Be³⁺ in an anisotropic trap, m = 2, odd in z: finding a lower bound with a short, complete proof

An electron moves at distance r from a charge 4 fixed at the origin, and at distance ρ from the z axis. A harmonic trap centred on the origin has frequency 0.4 along z and 1 across. E is the lowest level with angular momentum 2 about the z axis that is odd in z. In atomic units
  H = −∇²/2 + V, with V = −4/r + ρ²/2 + 2z²/25.
A large variational calculation gives a computed E, which guides the searches but is not used in the proofs. The task is to prove a lower bound without a basis set, and to find an upper bound.

The configurations are 0 ≤ ρ ≤ r, and V = −4/r + 2r²/25 + 21ρ²/50. The lowest state is unique and has no nodes beyond those that its symmetry forces, so it is χ times a function of r and ρ, where χ = (x + iy)²z. As ∇²χ = 0, ∇²(χf) = χΔf, where Δf = ∇²f + 2∇χ·∇f/χ. Then
  |∇r|² = 1, |∇ρ|² = 1, ∇r·∇ρ = ρ/r, Δr = 8/r, Δρ = 5/ρ.

The local energy of φ = χ exp(−S) is
  W = Hφ/φ = V + ΔS/2 − |∇S|²/2.
For any state ψ of this form, integration by parts gives ⟨ψ|H − W|ψ⟩ = ∫|∇ψ − ψ∇φ/φ|²/2 ≥ 0, so E ≥ inf W (Barta's inequality). Here S must be finite inside the region. It may have cusps, but no kink across a surface, which would add a delta function to W. To be checked by hand, the proof must be short, so allow at most 25 terms in the numerator of W minus a constant, as one fraction in r and ρ. Limits are for ε → 0⁺. Proved bounds are rounded outwards.

A beam search adds simple terms to S one at a time, within that limit, with constants sized from the variational calculation. At each step it keeps up to three forms of S, judged by their gap to the computed E and the length of the numerator, and in all it tries about 210. The steps below retrace the start of the winning form, and show in hindsight that all but the last fall short of the final bound. Each new term is compared with others that are picked afterwards, from those that do clearly worse, or from the best few of those that are too long for the search.

Start with S = αr, for which
  W = 4(α − 1)/r − α²/2 + 2r²/25 + 21ρ²/50.
A search over simple configurations finds one that bounds inf W from above.
  At r = 2, ρ = 0 (along the axis), W is W₁ = −α²/2 + 2α − 42/25.
So inf W ≤ W₁ = 8/25 − (α − 2)²/2. Whatever the coefficients, that is at most 0.4.

Some candidates for a term βf, with all the coefficients optimized (computed):
  f | terms in the numerator | best β | inf W
  ρ³/r² | 9 | no gain (meaning under about 1% of what is left to gain)
  ln(5 + r) | 9 | −9.4 | 0.26
  ρ² | 5 | 0.21 | 1.44
  ρ⁴/(5 + r)² | 27 | no gain
  ρ⁴/r³ | 9 | no gain
  ρ²/(5 + r)² | 20 | 10 | 1.20
  ρ²/(5 + ρ²) | 16 | 1.8 | 1.25
Another candidate within the limit, rρ²/(1 + r), does better at this step. But the winning form has f = ρ², for which Δf = 12, so that S = αr + βρ² and
  W = 4(α − 1)/r + 6β − α²/2 − 2αβρ²/r + 2r²/25 + (21 − 100β²)ρ²/50.
A search over simple configurations finds a few that bound inf W from above.
  At r = 2, ρ = 2 (perpendicular to the axis), W is W₁ = −α²/2 − 4αβ − 8β² + 2α + 6β.
  At r = 2, ρ = 0 (along the axis), W is W₂ = −α²/2 + 2α + 6β − 42/25.
So inf W ≤ 2W₁/3 + W₂/3 = −α²/2 − 8αβ/3 − 16β²/3 + 2α + 6β − 14/25 = 601/400 − (3α + 8β − 6)²/18 − (16β − 3)²/144. Whatever the coefficients, that is at most 1.51.

Some candidates for a term γf, with all the coefficients optimized (computed):
  f | terms in the numerator | best γ | inf W
  r² | 6 | 0.15 | 1.559
  ln(1 + ρ) | 14 | 0.048 | 1.450
  ln(5 + r) | 10 | −11 | 1.543
  rρ²/(2 + r²) | 28 | −0.59 | 1.568
  ρ²/(5 + r)² | 22 | −7.2 | 1.531
Another candidate within the limit, (r² − ρ²)/(5 + r), does better at this step. But the winning form has f = r², for which Δf = 18, so that S = αr + βρ² + γr².
The winning form has one more term, ρ²/(5 + r), which raises inf W to about 1.653 (computed). But no short proof is found beyond this step, so stop here.
This step's optimum has α ≈ 1.00, β ≈ 0.222 and γ ≈ 0.148. To leave room to round the coefficients, aim for E ≥ 1.55.

Round the coefficients to fractions one at a time, optimizing the rest again. Repeat with larger denominators, and keep the shortest proof found. With S = 21r/20 + 11ρ²/50 + 7r²/50,
  ∂S/∂r = 21/20 + 7r/25
  ∂S/∂ρ = 11ρ/25
  ΔS = 42/(5r) + 129/25
Multiply W − 1.55 by D = 20000r, which is positive, one part at a time:
  D(V − 1.55) = −80000 − 31000r + 1600r³ + 8400rρ²
  DΔS/2 = 84000 + 51600r
  D|∇S|²/2 = 49r(15 + 4r)² + 616ρ²(15 + 4r) + 1936rρ²
    = 11025r + 5880r² + 9240ρ² + 784r³ + 4400rρ²
  N = D(W − 1.55) = 4000 + 9575r − 5880r² − 9240ρ² + 816r³ + 4000rρ²
Put ρ = rv, with r ≥ 0 and 0 ≤ v ≤ 1. Then
  N = 4000 + 9575r − 5880r² + 816r³ − 9240r²v² + 4000r³v²
Rounding each coefficient down gives N ≥ 2Q, where
  Q = 2000 + 4785r − 2940r² + 408r³ − 4620r²v² + 2000r³v² = 255rv²(5 − 3r)² + 51r(1 − v²)(15 − 4r)²/2 + 5v²(2 − r)²(200 + 41r)/2 + 120(1 − v²)(4 − r)² + 5(1 − v²)(32 + 3r)/2 + 21r³v²/2
In the final forms, every term is a product of squares and of factors that are nonnegative in the allowed ranges, so W ≥ 1.55 everywhere, and E ≥ 1.55.

For an upper bound, try ψ = χP exp(−S), with S = αr and P a polynomial. With the parameters optimized (computed), a constant polynomial gives 1.876. Add up to three more terms, one at a time, for as long as each closes at least 5% of the gap to the computed E and leaves the working short.
For the first of them, eight candidates are tried. The best, and a few of those that do clearly worse, would give:
  ρ²: 1.765
  r³: 1.768
  r⁴: 1.771
  r² − ρ²: 1.802
Keep ρ².
The other seven are tried for the next term, and are listed in the same way:
  r: 1.702
  r² − ρ²: 1.733
  rρ²: 1.742
  r³: 1.748
  ρ⁴: 1.728
Keep r.
The other six are tried for the next term, and are listed in the same way:
  r³: 1.6989
  r² − ρ²: 1.6994
  r⁴: 1.6994
  ρ⁴: 1.7020
  r²: 1.6994
Keep r³.

Take S = 5r/2 and P = 14 + 16ρ² − 74r + r³. By the variational principle E ≤ ⟨WP² + |∇P|²/2⟩/⟨P²⟩, where ⟨X⟩ is the mean of X with weight |χ|² exp(−2S). Here
  W = V + ΔS/2 − |∇S|²/2 = 6/r − 25/8 + 2r²/25 + 21ρ²/50
  P² = 196 − 2072r + 5476r² + 448ρ² + 28r³ − 2368rρ² − 148r⁴ + 256ρ⁴ + 32r³ρ² + r⁶
  |∇P|²/2 = 2738 − 2368ρ²/r − 222r² + 512ρ² + 96rρ² + 9r⁴/2
Averaged over directions with weight |χ|², ρ² → 2r²/3, ρ⁴ → 16r⁴/33 and ρ⁶ → 160r⁶/429. The radial integral has the weight r⁸, with r from 0 to ∞. Every integrand is then a polynomial times an exponential, and ∫rⁿ exp(−kr) = n!/kⁿ⁺¹.
With the exact means, ⟨P²⟩ ≈ 5712.7 and ⟨WP² + |∇P|²/2⟩ ≈ 9709.8, which proves E ≤ 1.700.

Together, 1.55 ≤ E ≤ 1.700, a window of 0.15.